A donor in a square quantum well in a strong magnetic field

A unit charge sits at the origin, and the electron is kept to −0.25 < z < 0.75 by hard walls, with no image forces. In effective atomic units the nonrelativistic electron has H = ½(p + A)² − 100 − 1/r, with A = 100(−y, x, 0), so B = 200, and the lowest Landau level is at 0. In the 3D continuum, enclose E, the lowest level with L_z = 0.

Bounds, including those on constants and percentages, are rounded outwards (lower ones down, upper ones up), as are the least and greatest depths. Gaps and percentages come from the printed numbers.

Binding is measured from the empty well's lowest level, ½π² ≈ 4.93480.

The Landau level n costs 200n. Let Vₙ(z) be the attraction's element between levels 0 and n. A unit charge at the origin has V₀ = 10·g, with ζ = 10·|z| and g = √π exp(ζ²) erfc ζ. That peaks at √(100π) ≤ 17.8, where (Vₙ/V₀)² = 1/4, 9/64 and 25/256 for n = 1, 2, 3, and falls as 1/|z| − 0.005/|z|³. On n ≥ 1, a computed matrix norm gives 1/r ≤ 1.61n√B, so the attraction and E use at most 1.61/√200 + 4.9349/200 ≤ 0.14 of those levels' cost. Completing the square on them puts E between the lowest levels of the 1D wells V₀ and
  W = V₀ + Y/0.86,  Y = Σ Vₙχₙ over all n ≥ 1.
Freezing z gives χₙ = Vₙ/(200n), and Schur's test allows the smoothed χₙ = (200n + ½p_z²)⁻¹Vₙ, taken on the whole line. The table's Y is summed from unrounded Vₙ.
z | axial attraction | V₀ | V₁ | V₂ | frozen Y | smoothed Y
0 | ∞ | 17.7 | 8.86 | 6.6 | 0.69 | 0.35
0.025 | 40.0 | 13.7 | 5.18 | 3.2 | 0.18 | 0.14
0.05 | 20.0 | 10.9 | 3.18 | 1.7 | 0.060 | 0.064
0.1 | 10.0 | 7.58 | 1.37 | 0.50 | 0.010 | 0.014
0.2 | 5.00 | 4.53 | 0.370 | 0.072 | 7.0e-4 | 0.0011
0.5 | 2.00 | 1.96 | 0.0358 | 0.0018 | 6.4e-6 | 7.4e-6

The nodes of u″ = −q²u, q² = 2(depth + ε), count the levels below ε. Take ε = −1.88 with the frozen W's greatest depth in each step, and ε = −0.14 with V₀'s least. Start from u(−0.25) = 0, and carry q and u′/u unrounded.
z | greatest | q | final u′/u | least | q | final u′/u
−0.25 to −0.11 | 7.14 | 3.24 | 6.65 | 3.73 | 2.68 | 6.80
−0.11 to −0.07 | 9.37 | 3.87 | 4.76 | 7.1 | 3.73 | 4.90
−0.07 to −0.04 | 12 | 4.50 | 3.63 | 9.31 | 4.28 | 3.79
−0.04 to −0.01 | 16.4 | 5.39 | 2.48 | 11.8 | 4.83 | 2.77
−0.01 to 0.01 | 18.6 | 5.78 | 1.72 | 15.8 | 5.60 | 2.02
0.01 to 0.02 | 16.4 | 5.39 | 1.41 | 14.3 | 5.32 | 1.71
0.02 to 0.05 | 14.7 | 5.06 | 0.606 | 10.9 | 4.64 | 1.00
0.05 to 0.07 | 11 | 4.27 | 0.238 | 9.31 | 4.28 | 0.625
0.07 to 0.1 | 9.37 | 3.87 | −0.212 | 7.57 | 3.85 | 0.173
0.1 to 0.13 | 7.61 | 3.39 | −0.561 | 6.32 | 3.52 | −0.198
0.13 to 0.17 | 6.35 | 2.99 | −0.941 | 5.16 | 3.17 | −0.606
0.17 to 0.23 | 5.19 | 2.57 | −1.42 | 4.01 | 2.78 | −1.12
0.23 to 0.3 | 4.03 | 2.07 | −1.92 | 3.16 | 2.46 | −1.68
0.3 to 0.41 | 3.18 | 1.61 | −2.81 | 2.36 | 2.11 | −2.67
0.41 to 0.75 | 2.38 | 1.00 | −412 | 1.32 | 1.54 | 1700 (after a node)
With 0 and 1 nodes, −1.88 ≤ E ≤ −0.14.

With fine steps, and χ₁ to χ_N smoothed and used in the trial f(z)(|0⟩ + Σχₙ|n⟩):
N | lower | upper | gap/binding | seconds
0 | −1.008 | −0.951 | 0.96% | 0.1
1 | −0.998 | −0.976 | 0.37% | 0.1
3 | −0.996 | −0.983 | 0.22% | 0.1
10 | −0.9942 | −0.9857 | 0.14% | 0.1
40 | −0.9939 | −0.9862 | 0.13% | 0.1
Relative gaps use the electron's binding energy at the best upper bound, 5.921. The adiabatic approximation, which keeps V₀ alone, has its level between −0.9515 and −0.9511. So the fine steps account for a gap of at most 0.0068%, and that approximation misses between 0.58% and 0.73% of the binding.

The adiabatic state has ⟨V₀⟩ ≈ 6.65, ⟨z⟩ ≈ 0.17 and √⟨z²⟩ ≈ 0.246 (uncertified), and rms distance from the axis √(2/200) ≈ 0.100.

Varying L_z:
L_z | lower | upper
0 | −0.9939 | −0.9862
−1 | 0.4788 | 0.4801
−2 | 1.08414 | 1.08469
−3 | 1.45196 | 1.45231
−4 | 1.71187 | 1.71212
−5 | 1.91083 | 1.91103